Is Seidl's plan optimal for three particles with a Gaussian repulsion?

On a continuous line, the unit cells from x = 0 to 7 have constant densities ρ = A 0.1, B 0.3, C 0.7, D 0.85, E 0.65, F 0.3, G 0.1. Pairs at distance d repel with w = exp(−d²/4). V is the least mean repulsion of any plan, a joint distribution of the 3 positions with density ρ.

Bounds on V are rounded outwards (lower ones down, upper ones up), and percentages come from the printed numbers. Numbers after “at least” are rounded down, and those after “within” up, as is the constant κ.

With ∫xρ = 10.45 and ∫x²ρ = 42.20, the mean d² of a pair is at most (42.20 − 109.2/3) = 5.80, which would need a fixed centre of mass. As w is falling and convex in d², V ≥ 0.703.

The running totals of ρ are 0.1, 0.4, 1.1, 1.95, 2.6, 2.9, 3. Seidl's plan puts particles where they reach t, t + 1 and t + 2, for t uniform in (0, 1), moving linearly through
t | positions | repulsion, at the unrounded positions
0 | 0, 2.86, 4.08 | 0.835
0.1 | 1, 3, 4.23 | 1.126
0.4 | 2, 3.35, 4.69 | 1.435
0.6 | 2.29, 3.59, 5 | 1.420
0.9 | 2.71, 3.94, 6 | 1.100
0.95 | 2.79, 4, 6.5 | 0.933
1 | 2.86, 4.08, 7 | 0.821
Integrating over t gives V ≤ 1.233046. The plan would be optimal if w were convex in d, but w is concave below d ≈ 1.41. The tangent at d = 2.25 stays under w down to 0, and using it on that stretch makes w convex and gives V ≥ 1.127505. The two differ because neighbours come within 1.22.

A plan on cell centres becomes a continuous one, with the same distances, when all particles slide together across their cells. This one gives V ≤ 1.289:
probability | cells | d | repulsion, rounded
0.1 | ADE | 3, 4, 1 | 0.105 + 0.018 + 0.779 = 0.902
0.3 | BDE | 2, 3, 1 | 0.368 + 0.105 + 0.779 = 1.252
0.1 | CCE | 0, 2, 2 | 1.000 + 0.368 + 0.368 = 1.736
0.05 | CDE | 1, 2, 1 | 0.779 + 0.368 + 0.779 = 1.926
0.3 | CDF | 1, 3, 2 | 0.779 + 0.105 + 0.368 = 1.252
0.1 | CDG | 1, 4, 3 | 0.779 + 0.018 + 0.105 = 0.902
0.05 | CEE | 2, 2, 0 | 0.368 + 0.368 + 1.000 = 1.736

For a lower bound, take any plan and round each coordinate up or down at random, independently and without bias, to a mesh of spacing h. That adds a variance of h²/6 on average, so if w″ ≤ κ the repulsion rises by at most κh²/6 for each pair, or κh²/2 in all. Here w″ peaks at d² = 6, and κ = 0.224 suffices. Whatever the plan, each cell's weight goes equally to its ends, giving node occupations m. So for any potential u on the nodes, the rounded plan costs at least the mesh bound, Σmu + min(repulsion − Σu), minimized over all their configurations. For h = 1, with an optimal u rounded:
x = 0, 1, 2, 3, 4, 5, 6, 7: m = 0.05, 0.2, 0.5, 0.775, 0.75, 0.475, 0.2, 0.05; u = 0, 0.308, 0.833, 1.317, 1.317, 0.833, 0.308, 0
Rounded down, Σmu is 2.9438 and the minimum is −1.7315, with particles at 0, 3 and 4.

Finer meshes, with upper bounds from sliding plans across cells of side h (the best of which stands for V in gap/V), give
h | nodes | mesh bound | κh²/2, rounded up | V ≥ | V ≤ | gap/V | time
1 | 8 | 1.212 | 0.112 | 1.100 | 1.289 | 15% | <0.01 s
1/2 | 15 | 1.218 | 0.028 | 1.190 | 1.247 | 4.6% | <0.01 s
1/4 | 29 | 1.2242 | 0.0070 | 1.2172 | 1.2306 | 1.1% | 0.01 s
1/8 | 57 | 1.2255 | 0.0018 | 1.2237 | 1.2271 | 0.28% | 0.04 s
1/16 | 113 | 1.22579 | 0.00044 | 1.22535 | 1.22619 | 0.069% | 0.1 s
1/32 | 225 | 1.225884 | 0.000110 | 1.225774 | 1.225970 | 0.016% | 1 s

In the finest mesh plan, particles can coincide, and the centre of mass has variance 0.25, against 0.32 in Seidl's. A particle's mean distance to its nearest neighbour, by its cell, is (uncertified)
cell | A | B | C | D | E | F | G
Seidl's plan | 2.43 | 1.68 | 1.27 | 1.28 | 1.30 | 1.74 | 2.50
mesh plan | 2.53 | 2.00 | 1.01 | 1.14 | 1.07 | 2.06 | 2.58

The best of these bounds are 1.225774 ≤ V ≤ 1.225970, so Seidl's plan is too high by at least 0.57%. Changing the range in w = exp(−d²/s), and taking the better of the mesh h = 1/16 and the bounds from Seidl's plan:
s | V ≥ | V ≤ | Seidl's plan | which is
0.25 | 0.001766 | 0.001767 | 0.001767 | optimal, as the tangent at d = 0.57 leaves w unchanged at all its distances
1 | 0.2671 | 0.2672 | 0.2672 | optimal, as the tangent at d = 1.13 leaves w unchanged at all its distances
9 | 1.8339 | 1.8345 | 1.8905 | too high by at least 3.0%
36 | 2.5934 | 2.5937 | 2.6364 | too high by at least 1.6%